29 particles with the Yukawa repulsion exp(−2r)/r in a periodic 3D cell

29 identical classical particles lie in a periodic cell of volume 29, which is the primitive cell of a bcc lattice. They and their images interact by v(r) = exp(−2r)/r. Enclose e₀, the least value of the energy per particle e.

Bounds are rounded outwards (lower ones down, upper ones up). Gaps come from the printed bounds.

The edges are 3.352, 3.352, 3.352, and the wave exp(2πik·x) with indices (n₁ n₂ n₃) has k² = q/7.492, where q = n₁² + n₂² + n₃² + n₁n₂ + n₁n₃ + n₂n₃. Take Ewald's split v = s + w with s = ∫ exp(−τr²) exp(−1/τ) dτ/√(πτ) over τ > π, and let a hat denote the Fourier transform. Then e = b + ½ Σ s(r) + ½ Σ m ŵ(k). The first sum is over a particle's partners and images, averaged over particles, and the second over k ≠ 0, with m = |Σ exp(2πik·x)|²/841. The constant is b = [ŵ(0) − w(0)]/2 = 0.84012. Both sums are nonnegative, so e₀ ≥ 0.8401.

A Bravais lattice fits if its reciprocal basis has integer indices with determinant ±29. The best found are:
basis | q | first three r (partners) | ½ Σ s | ½ Σ m ŵ | e, at most
(1 0 2) (2 −3 −1) (3 1 −2) | 7, 9, 9 | 0.981 (2), 1.006 (2), 1.199 (2) | 0.0258 | 0.0246 | 0.8906
(1 0 2) (3 −1 −2) (1 3 −3) | 7, 7, 10 | 0.932 (2), 1.043 (2), 1.109 (2) | 0.0298 | 0.0287 | 0.8987
(1 0 2) (2 −3 0) (2 2 −3) | 7, 7, 9 | 0.932 (2), 1.04 (2), 1.057 (2) | 0.0307 | 0.0295 | 0.9004
(1 0 2) (0 3 −1) (4 −2 −1) | 7, 7, 11 | 0.895 (2), 1.123 (2), 1.154 (2) | 0.03157 | 0.02900 | 0.9007
The best of 304 numerical descents is lower by 0.0079. A particle's nearest partners average 0.41 at 1.01, 1.66 at 1.04–1.05, 2.48 at 1.09–1.10, 2.48 at 1.13, 3.31 at 1.17 and 1.1 at 1.20, and its verified energy gives e₀ ≤ 0.8827.

Following Delsarte and Yudin, move a function g(x) = Σ g_k cos(2πk·x)/29 from the first sum to the second. Both stay nonnegative if g lies below s summed over images and g_k ≥ −ŵ(k), and the bound rises by [g₀ − g(0)]/2. Linear programs find g, and Taylor bounds on boxes prove the inequality. Gaps are relative to the 0.0426 between b and the upper bound. Unused waves have g_k = 0, so their ½ Σ m ŵ is dropped, which is listed for the best trial on the same scale. The relaxed (dual) optimum can give an unused wave an impossible m ≤ −0.002, and the first with k² < 5.5 is named.
q up to | waves | lower bound | gap | dropped | violated | seconds
2 | 18 | 0.8429 | 93% | 50% | m(2 0 −1) = −0.25 | 0.1
5 | 78 | 0.8566 | 61% | 47% | m(3 −1 −1) = −0.31 | 0.3
9 | 176 | 0.8658 | 40% | 7.6% | m(3 2 −2) = −0.039 | 0.4
18 | 458 | 0.8780 | 11% | under 0.1% | m(4 2 −3) = −0.084 | 0.5
27 | 886 | 0.8787 | 9.4% | under 0.1% | m(5 3 −3) = −0.062 | 2.0
36 | 1288 | 0.8787 | 9.4% | under 0.1% | m(6 2 −3) = −0.050 | 3.2
So 0.8787 ≤ e₀ ≤ 0.8827.

Some waves of the best certificate, with m averaged over those related by symmetry (uncertified; 0 means zero within the solvers' tolerance):
indices | number | q | k | ŵ | ŵ + g_k | m, relaxed | m, trial
(1 0 0) | 12 | 1 | 0.365 | 0.648 | 0.681 | 0 | 6×10⁻⁶
(1 1 −1) | 6 | 2 | 0.517 | 0.272 | 0.283 | 0 | 4×10⁻⁹
(2 0 −1) | 24 | 3 | 0.633 | 0.131 | 0.131 | 0 | 0.00041
(2 0 0) | 12 | 4 | 0.731 | 0.0681 | 0.0622 | 0 | 0.00079
(2 1 −1) | 24 | 5 | 0.817 | 0.0370 | 0.0285 | 0 | 7×10⁻⁵
(3 −1 −1) | 8 | 6 | 0.895 | 0.0207 | 0.0126 | 0 | 0.0027
(3 0 −1) | 48 | 7 | 0.967 | 0.0119 | 0.00445 | 0 | 0.0019
(2 2 −2) | 6 | 8 | 1.033 | 0.00692 | 0.00084 | 0 | 0.084
(3 0 0) | 12 | 9 | 1.096 | 0.00408 | 0 | 0.28 | 0.16
(3 1 −2) | 24 | 9 | 1.096 | 0.00408 | 0 | 0.096 | 0.21
(3 1 −1) | 24 | 10 | 1.155 | 0.00243 | 0 | 0.20 | 0.0019
(4 −1 −1) | 24 | 11 | 1.212 | 0.00146 | 0 | 0.037 | 0.12
(4 0 −2) | 24 | 12 | 1.266 | 0.000887 | 0 | 0.090 | 0.048
(3 2 −2) | 24 | 13 | 1.317 | 0.000541 | 0.00013 | 0 | 0.0098
(4 0 −1) | 48 | 13 | 1.317 | 0.000541 | 0 | 0.0042 | 0.036
Over all waves, and from unrounded values, the trial's ½ Σ (ŵ + g_k) m is 48% of the gap, with 16% from (2 0 −1), and its pairs' s − g is the rest.

The infinite fcc crystal has e = 0.8802. That lies within the enclosure, so no frustration is proved.